Ground-state bootstrap of a soft mode with three components

On the whole of ℝ³, with ħ = 1, H = ½(p_x² + p_y² + p_z²) + V and
  V = 0.25(x² + y² + z²) + (x² + y² + z²)² + (x²y² + x²z² + y²z²) + 0.1(x² + y² + z²)³ − xyz.
Bound the ground energy E₀ on both sides.

Bounds, including derived ones, are rounded outwards (lower ones down, upper ones up). Widths, growth factors and percentages come from the printed numbers, and keep two significant digits.

Expanded, V = 0.1x⁶ + 0.3x⁴y² + 0.3x⁴z² + 0.3x²y⁴ + 0.6x²y²z² + 0.3x²z⁴ + 0.1y⁶ + 0.3y⁴z² + 0.3y²z⁴ + 0.1z⁶ + x⁴ + 3x²y² + 3x²z² + y⁴ + 3y²z² + z⁴ − xyz + 0.25x² + 0.25y² + 0.25z². The ground state is invariant under (y, z) → (−y, −z), (x, z) → (−x, −z), (y, z) → (z, y) and (x, y) → (y, x). The partial derivatives of V are
  V_x = 0.6x⁵ + 1.2x³y² + 1.2x³z² + 0.6xy⁴ + 1.2xy²z² + 0.6xz⁴ + 4x³ + 6xy² + 6xz² − yz + 0.5x
  V_y = 0.6x⁴y + 1.2x²y³ + 1.2x²yz² + 0.6y⁵ + 1.2y³z² + 0.6yz⁴ + 6x²y + 4y³ + 6yz² − xz + 0.5y
  V_z = 0.6x⁴z + 1.2x²y²z + 1.2x²z³ + 0.6y⁴z + 1.2y²z³ + 0.6z⁵ + 6x²z + 6y²z + 4z³ − xy + 0.5z
Stationarity, ⟨[H, O]⟩ = 0, gives
  O = xp_x: ⟨p_x²⟩ = 0.6⟨x⁶⟩ + 1.2⟨x⁴y²⟩ + 1.2⟨x⁴z²⟩ + 0.6⟨x²y⁴⟩ + 1.2⟨x²y²z²⟩ + 0.6⟨x²z⁴⟩ + 4⟨x⁴⟩ + 6⟨x²y²⟩ + 6⟨x²z²⟩ − ⟨xyz⟩ + 0.5⟨x²⟩
So E₀ = ⟨ε⟩, with ε = 0.4x⁶ + 1.2x⁴y² + 1.2x⁴z² + 1.2x²y⁴ + 2.4x²y²z² + 1.2x²z⁴ + 0.4y⁶ + 1.2y⁴z² + 1.2y²z⁴ + 0.4z⁶ + 3x⁴ + 9x²y² + 9x²z² + 3y⁴ + 9y²z² + 3z⁴ − 2.5xyz + 0.5x² + 0.5y² + 0.5z².

Every state has ⟨O†O⟩ ≥ 0, and the ground state also has ⟨O†[H, O]⟩ ≥ 0, as O cannot lower its energy. For O = ∂_x + W, with a polynomial W, these are ⟨P⟩ ≥ 0 and ⟨N⟩ ≥ 0, where
  P = xV_x + W² − W_x, N = ½V_xx − 2WV_x + 0.5|∇W|², and likewise in the other variables.

From below:
  O = ∂_x + 1.9x − 0.1yz + 0.3x³ + 0.5xy² + 0.5xz²: P₁ = 0.69x⁶ + 1.5x⁴y² + 1.5x⁴z² + 0.85x²y⁴ + 1.7x²y²z² + 0.85x²z⁴ − 0.06x³yz − 0.1xy³z − 0.1xyz³ + 5.14x⁴ + 7.9x²y² + 7.9x²z² + 0.01y²z² − 1.38xyz + 3.21x² − 0.5y² − 0.5z² − 1.9
  O = ∂_y + 1.9y − 0.1xz + 0.5x²y + 0.3y³ + 0.5yz²: P₂ = 0.85x⁴y² + 1.5x²y⁴ + 1.7x²y²z² + 0.69y⁶ + 1.5y⁴z² + 0.85y²z⁴ − 0.1x³yz − 0.06xy³z − 0.1xyz³ + 7.9x²y² + 0.01x²z² + 5.14y⁴ + 7.9y²z² − 1.38xyz − 0.5x² + 3.21y² − 0.5z² − 1.9
  O = ∂_z + 1.9z − 0.1xy + 0.5x²z + 0.5y²z + 0.3z³: P₃ = 0.85x⁴z² + 1.7x²y²z² + 1.5x²z⁴ + 0.85y⁴z² + 1.5y²z⁴ + 0.69z⁶ − 0.1x³yz − 0.1xy³z − 0.06xyz³ + 0.01x²y² + 7.9x²z² + 7.9y²z² + 5.14z⁴ − 1.38xyz − 0.5x² − 0.5y² + 3.21z² − 1.9
  ε − 0.5P₁ − 0.5P₂ − 0.5P₃ = 0.055x⁶ + 0.025x⁴y² + 0.025x⁴z² + 0.025x²y⁴ − 0.15x²y²z² + 0.025x²z⁴ + 0.055y⁶ + 0.025y⁴z² + 0.025y²z⁴ + 0.055z⁶ + 0.13x³yz + 0.13xy³z + 0.13xyz³ + 0.43x⁴ + 1.095x²y² + 1.095x²z² + 0.43y⁴ + 1.095y²z² + 0.43z⁴ − 0.43xyz − 0.605x² − 0.605y² − 0.605z² + 2.85
This equals 2.63 + Σ vᵀGv, where the positive pivots of G's Gaussian elimination show that it is a sum of squares:
  v = (z², y², x², 1), G = [0.5324, 0.51521, 0.4698, −0.3342; 0.51521, 0.5324, 0.4698, −0.3342; 0.4698, 0.4698, 0.43, −0.3025; −0.3342, −0.3342, −0.3025, 0.22], pivots ≈ 0.53, 0.034, 0.0086, 0.0059
  v = (x³, yz), G = [0.055, 0.0144; 0.0144, 0.00938], pivots ≈ 0.055, 0.0056
  v = (yz², y³, x²y, xz, y), G = [0.075, −0.02495, −0.0375, −0.0218, 0.0138; −0.02495, 0.055, 0.0125, 0.0868, −0.0512; −0.0375, 0.0125, 0.025, 0.0253, −0.0153; −0.0218, 0.0868, 0.0253, 0.186, −0.107; 0.0138, −0.0512, −0.0153, −0.107, 0.0634], pivots ≈ 0.075, 0.047, 0.0062, 0.011, 0.0014
  v = (z³, y²z, x²z, xy, z), G = [0.055, −0.025, 0.0125, 0.0868, −0.0512; −0.025, 0.0749, −0.0375, −0.0218, 0.0138; 0.0125, −0.0375, 0.025, 0.0253, −0.0153; 0.0868, −0.0218, 0.0253, 0.186, −0.108; −0.0512, 0.0138, −0.0153, −0.108, 0.0634], pivots ≈ 0.055, 0.064, 0.0062, 0.011, 5.5×10⁻⁴
Hence E₀ ≥ 2.63.

From above:
  O = ∂_x + 3.1x: N₄ = −3.72x⁶ − 7.44x⁴y² − 7.44x⁴z² − 3.72x²y⁴ − 7.44x²y²z² − 3.72x²z⁴ − 23.3x⁴ − 35.4x²y² − 35.4x²z² + 0.3y⁴ + 0.6y²z² + 0.3z⁴ + 6.2xyz + 2.9x² + 3y² + 3z² + 5.055
  O = ∂_y + 3.1y: N₅ = −3.72x⁴y² − 7.44x²y⁴ − 7.44x²y²z² − 3.72y⁶ − 7.44y⁴z² − 3.72y²z⁴ + 0.3x⁴ − 35.4x²y² + 0.6x²z² − 23.3y⁴ − 35.4y²z² + 0.3z⁴ + 6.2xyz + 3x² + 2.9y² + 3z² + 5.055
  O = ∂_z + 3.1z: N₆ = −3.72x⁴z² − 7.44x²y²z² − 7.44x²z⁴ − 3.72y⁴z² − 7.44y²z⁴ − 3.72z⁶ + 0.3x⁴ + 0.6x²y² − 35.4x²z² + 0.3y⁴ − 35.4y²z² − 23.3z⁴ + 6.2xyz + 3x² + 3y² + 2.9z² + 5.055
  −ε − 0.17N₄ − 0.17N₅ − 0.17N₆ = 0.2324x⁶ + 0.6972x⁴y² + 0.6972x⁴z² + 0.6972x²y⁴ + 1.3944x²y²z² + 0.6972x²z⁴ + 0.2324y⁶ + 0.6972y⁴z² + 0.6972y²z⁴ + 0.2324z⁶ + 0.859x⁴ + 2.934x²y² + 2.934x²z² + 0.859y⁴ + 2.934y²z² + 0.859z⁴ − 0.662xyz − 2.013x² − 2.013y² − 2.013z² − 2.57805
This equals −3.56 + Σ vᵀGv:
  v = (z², y², x², 1), G = [1.267, 1.255, 1.255, −1.099; 1.255, 1.261, 1.255, −1.0965; 1.255, 1.255, 1.261, −1.0965; −1.099, −1.0965, −1.0965, 0.98195], pivots ≈ 1.3, 0.018, 0.010, 0.024
  v = (xy², x³, yz, x), G = [0.9472, −0.1249, −0.185, 0.106; −0.1249, 0.2324, 0.185, −0.201; −0.185, 0.185, 1.04, −0.165; 0.106, −0.201, −0.165, 0.18], pivots ≈ 0.95, 0.22, 0.88, 0.0061
  v = (y³, x²y, xz, y), G = [0.2324, −0.125, 0.185, −0.201; −0.125, 0.947, −0.185, 0.106; 0.185, −0.185, 1.04, −0.166; −0.201, 0.106, −0.166, 0.18], pivots ≈ 0.23, 0.88, 0.88, 0.0061
  v = (z³, x²z + y²z, z), G = [0.2324, 0.3486, −0.204; 0.3486, 0.6972, −0.308; −0.204, −0.308, 0.185], pivots ≈ 0.23, 0.17, 0.0059
Hence E₀ ≤ 3.56.

Give weight 1 to x, y and z and weight 3 to each momentum. Both conditions, for all O up to a total weight, and stationarity, for products of two such O, form a semidefinite program in the moments. Its least and greatest ⟨H⟩ bound E₀, and its duals are checked exactly. The width between the bounds is relative to the zero-point energy, E₀ − min V ≈ 2.79.

constraints | free moments | lower | upper | width | seconds
⟨V⟩ with position moments only | 8 | −0.0001 | none | — | 0.03
weight 3, without ⟨O†[H, O]⟩ ≥ 0 | 8 | 2.66 | none | — | 0.05
weight 3 (23 operators) | 11 | 2.66 | 3.37 | 0.25 | 0.07
weight 4 (47 operators) | 22 | 2.7886 | 2.806 | 0.0062 | 0.2
weight 5 (86 operators) | 38 | 2.790312 | 2.79064 | 1.2×10⁻⁴ | 0.4
weight 6 (150 operators) | 59 | 2.79036876 | 2.7903765 | 2.8×10⁻⁶ | 1
weight 7 (249 operators) | 92 | 2.79036929 | 2.79036930 | 3.6×10⁻⁹ | 4

Trial states give E₀ ≤ 2.811 (Hartree product) and E₀ ≤ 2.79036930 (24 oscillator states a variable). The bootstrap's upper bound passes the first at weight 4.

With constraints left out at weight 5, each bound's distance from the opposite end of the best interval, [2.79036929, 2.79036930], grows by the factor in brackets:

restriction | lower | upper
momenta appear in no product | 2.7885 (×33) | 3.05 (×960)
no O above weight 3 mixes variables | 2.7805 (×170) | 2.98 (×700)
no O above weight 3 mixes three variables | 2.79016 (×3.7) | 2.79128 (×3.4)
⟨O†O⟩ only without momenta | 2.13 (×12000) | 2.861 (×260)
⟨O†O⟩ only to weight 4 | 2.78998 (×6.8) | 2.7961 (×21)

The same constraints bound other means. The further columns are uncertified.

mean of | certified at weight 5 | a loose optimum at weight 3, without ⟨O†[H, O]⟩ ≥ 0 | Hartree product state
x² | [0.20761, 0.20780] | 0.23 | 0.20
x²y² | [0.03976, 0.03985] | 0.016 | 0.042
x⁴ | [0.12192, 0.12218] | 0.13 | 0.12
p_x² | [1.22295, 1.22307] | 1.19 | 1.23

The covariance of x² and y² is in [−0.00343, −0.00325], so they are anticorrelated. The variance of x is at least 0.207, so the dipole sum rule makes its polarizability at least 4 × 0.207² ≥ 0.171. A Gaussian with variances 0.2, 0.2 and 0.2 gives E₀ ≤ 2.8290, above the best upper bound by 1.4% of the zero-point energy.